Barta's bound for the Heisenberg model on a ring of 6 with a dangling site on each vertex

For 12 spins 1/2, H = Σ Sᵢ·Sⱼ over 12 bonds: 1–2, 1–6, 1–7, 2–3, 2–8, 3–4, 3–9, 4–5, 4–10, 5–6, 5–11, 6–12. Bound the lowest energy E with total Sᶻ = 0, and the step from E to the lowest energy with Sᶻ = 1.

Bounds are rounded outwards (lower ones down, upper ones up) unless marked “about”. Errors and the step's range come from the printed bounds.

Rotating the sublattice {1,3,5,8,10,12} by π about z (Marshall) makes every exchange element −1/2, so E ≥ min Hψ/ψ for any ψ > 0 on the 924 configurations with 6 spins down. By Lieb–Mattis the ground state has spin (6 − 6)/2 = 0, so E is its energy. If a counts antiparallel bonds, ψ = 1 has Hψ/ψ = 3 − a. As a is at most 12 and averages 12×2×6×6/(12×11) = 72/11, −9 ≤ E ≤ −3.545.

Take ψ = tᵃ with t = 1.33. Exchanging an antiparallel bond's spins adds −½t^(the change in a) to the diagonal energy. The worst configuration at each a:
a | configurations | down spins of the worst | Hψ/ψ
12 | 2 | {2,4,6,7,9,11} | −3 − ½(6t⁻² + 6t⁻⁴) ≥ −5.655
10 | 48 | {3,5,6,7,8,10} | −2 − ½(5 + 4t⁻² + t⁻⁴) ≥ −5.791
8 | 300 | {3…8} | −1 − ½(2t² + 6) ≥ −5.769
6 | 430 | {1…6} | −½(6t²) ≥ −5.307
4 | 138 | {1,2,3,4,7,10} | 1 − ½(2t⁴ + 2t²) ≥ −3.898
2 | 6 | {1,2,3,7,8,9} | 2 − ½(2t⁴) ≥ −1.130
So E ≥ −5.791. Raising t worsens the row a = 8, and lowering it a = 10. Numerically, those values of a hold 30% and 52% of the true state's weight.

For comparison, H is the sum of the stars of 1 and 3 bonds around {1,3,5,8,10,12}, with the minima −(1 + 2)/4 and −(3 + 2)/4, so E ≥ −3×0.75 − 3×1.25 = −6.

The eigenvector certifies −5.16256 ≤ E ≤ −5.16255. Barta's and Rayleigh's bounds, each optimized, with parameters counted after symmetry and errors relative to that upper end:
  tᵃ (1 parameter): −5.781 (12%) and −4.758 (7.8%)
  a factor per bond (2 parameters): −5.381 (4.2%) and −5.020 (2.8%)
  + pairs at distance 2 (4 parameters): −5.350 (3.6%) and −5.039 (2.4%)
  + all pairs (8 parameters): −5.288 (2.4%) and −5.136 (0.51%)
Rayleigh's best t is about 1.577, and at its unrounded value Barta's bound is about −7.7.

With 5 spins down, such functions give [−4.95, −4.702]. So by them alone the singlet–triplet gap lies between −4.95 + 5.136 = 0.186 and −4.702 + 5.288 = 0.586. That sector's eigenvector certifies [−4.73619, −4.73618], and the two eigenvectors narrow the difference to [0.42636, 0.42638].